Error bounds on the dipole moment μ_z of triplet VN

VN has a bond of 1.54 Å, with z pointing from V to N. Ĥ is the Coulomb Hamiltonian of 8 electrons (22 more are frozen) in 9 orbitals: 8σ² 3π⁴ 1δ¹ 9σ¹ of Hartree–Fock (ROHF) in def2-TZVP, and the 4 virtual combinations closest to the MINAO space. Its rounded integrals define a finite-basis problem, not the continuum one. Energies are in mEh, with totals counted from E(ROHF) = −997.193 Eh. The spin-averaged Fock levels are 8σ −419 (55% on N), 3π −403 (70% on N), 1δ −151/165, 9σ −119 (94% on V), 4π 215 (70% on V) and 10σ 270 (52% on N). Percentages are uncertified weights of orbitals on atoms and, below, of vectors in excitations i → a of the ROHF determinant (only the largest are listed).

ψ is the lowest of 1856 ³A₁ states (in C₂v), and A is the dipole moment μ_z, Σqz over all charges q, about the centre of nuclear charge (in D). Operators are projected on these states. Enclose ⟨A⟩ in ψ from the means E, a and standard deviations σ, Δ of Ĥ, A in trial states φ: configuration interaction with at most a given number of unpaired electrons, the seniority. A sharp floor under the second level may be used. Bounds are rounded outwards. Widths are taken from the printed bounds; other table entries, intermediate steps and diagnostics use unrounded values.

As an exception, ratios quoted in the text come from the printed numbers. Bounds on sin θ and the margin after ± are rounded up, and the worst-case cos θ down.

The one-electron matrix of A has the rounded eigenvalues −6.38, −5.41 (×2), 1.45, 1.68 (×2), 1.73 (×2), 5.17, and the frozen electrons add 10.11. Filling the unrounded ones from either end with 5 up spins and 3 down spins gives A₋ = −21.2 ≤ A ≤ A₊ = 30.8. Shell by shell, ROHF gives 10.107 (frozen electrons) − 2×2.876 (8σ) − 4×3.617 (3π) + 1.729 (1δ) + 4.337 (9σ) ≈ −4.05. The determinant's Δ² = 4×3.08² (3π → 4π) + 2×4.03² (8σ → 10σ) + 2.05² (9σ → 10σ) + … ≈ 8.64², and its σ² = 484² is 50% 8σ 3π → 4π 10σ, 36% 3π² → 4π² and 11% 8σ² → 10σ². The second ³A₁ level (85% 8σ → 1δ), rounded down, is β = −6. A verified Cholesky factorization of Ĥ − β plus a rank-one term proves that only ψ lies below it (this step needs the whole matrix, and is not timed below).

Write ψ = φ cos θ + χ sin θ, with χ ⊥ φ. Any admixture of levels above β adds to the spread of φ's energy, so (Temple, Eckart) tan θ ≤ σ/(β − E), which for seniority 6 is 34.82/(−6 + 174.5): at worst, sin θ = 0.2024 and cos θ = 0.9793. If B ⪰ 0 has mean b in φ, Cauchy–Schwarz gives ⟨B⟩ ≥ ⟨ψ|B|φ⟩²/b ≥ (b cos θ − Δ sin θ)²/b for a positive bracket (Weinhold). Here a = −3.03 and Δ = 5.722. For B = A + 21.2 the bracket is 18.17×0.9793 − 5.722×0.2024 = 16.64, so ⟨A⟩ ≥ −21.2 + 16.64²/18.17 ≈ −6.0. For B = 30.8 − A the bracket is 33.83×0.9793 − 5.722×0.2024 = 31.97, so ⟨A⟩ ≤ 30.8 − 31.97²/33.83 ≈ 0.6. Without Δ, the bound a ± (A₊ − A₋) sin θ = −3.03 ± 10.6 is 3.2 times as wide.

The same steps for each trial state, with the milliseconds taken to find it, give:
φ | dimension | ms | E | σ | a | Δ | sin θ ≤ | lower | upper
ROHF | 1 | <0.1 | 0.0 | 484 | −4.047 | 8.64 | no bound, as E > β | – | –
seniority 2 | 280 | 3 | −84.0 | 286 | −3.41 | 7.12 | 0.965 | A₋ | 30.7
seniority 4 | 1180 | 200 | −99.6 | 275 | −3.08 | 7.00 | 0.947 | A₋ | 30.3
seniority 6 | 1828 | 680 | −174.5 | 34.8 | −3.03 | 5.72 | 0.203 | −6.0 | 0.6

Every interval contains the ROHF value, −4.05, so the direction of the correlation shift is not decided. The sign of ⟨A⟩ is left open. The width at seniority 6 is 6.7 times 0.987, the distance from ROHF's −4.047 to the uncertified true −3.060.

Diagonalization (uncertified) gives E₀ = −175.65 and ⟨A⟩ = −3.060, and locates the slack. For some of the trial states, the table compares the bound on sin θ that an exact E₀ would allow with the true value, and then shows what the error χ is made of and how much it changes ⟨A⟩:
φ | E − E₀ | Eckart's √((E − E₀)/(β − E₀)) | true sin θ | χ | unsigned cosine of χ and (A − a)φ | linear term, sin 2θ ⟨χ, Aφ⟩ | ⟨A⟩ − a
seniority 6 | 1.2 | 0.083 | 0.040 | 72% triples | 0.084 | −0.038 | −0.034

At seniority 6, the bound on sin θ is 5.1 times the truth: it allows for an error only 170 above E₀, while the root-mean-square excitation is 880. For seniority 6, (A − a)φ is 74% singles and χ mainly triples, and taking the two as parallel overstates the linear term 12-fold.

With seniority 6's sin θ ≤ 0.203, other observables are bounded too:
observable | range | ROHF | a | Δ | lower | upper
electron repulsion, Σ1/r_ij over pairs of the 8 active electrons (in Eh) | [9.83, 18.12] | 11.4 | 11.15 | 0.339 | 10.96 | 11.58
inverse-distance sum at V, Σ1/r over the active electrons, with r measured from the V nucleus (in a₀⁻¹) | [3.38, 7.76] | 4.49 | 4.58 | 0.435 | 4.36 | 4.88

Varying V–N, with new orbitals, seniority 6 gives:
V–N | β − E | σ | sin θ ≤ | range | a | Δ | lower | upper
1.40 Å | 198 | 29.5 | 0.148 | [−19.6, 29.3] | −2.1 | 5.62 | −4.1 | 0.3
1.54 Å | 168 | 34.8 | 0.203 | [−21.2, 30.8] | −3.0 | 5.72 | −6.0 | 0.6
1.70 Å | 123 | 42.6 | 0.329 | [−23.2, 32.4] | −4.0 | 5.82 | −9.5 | 3.5
1.80 Å | 94 | 52.8 | 0.491 | [−24.6, 33.7] | −4.2 | 5.81 | −13.8 | 9.7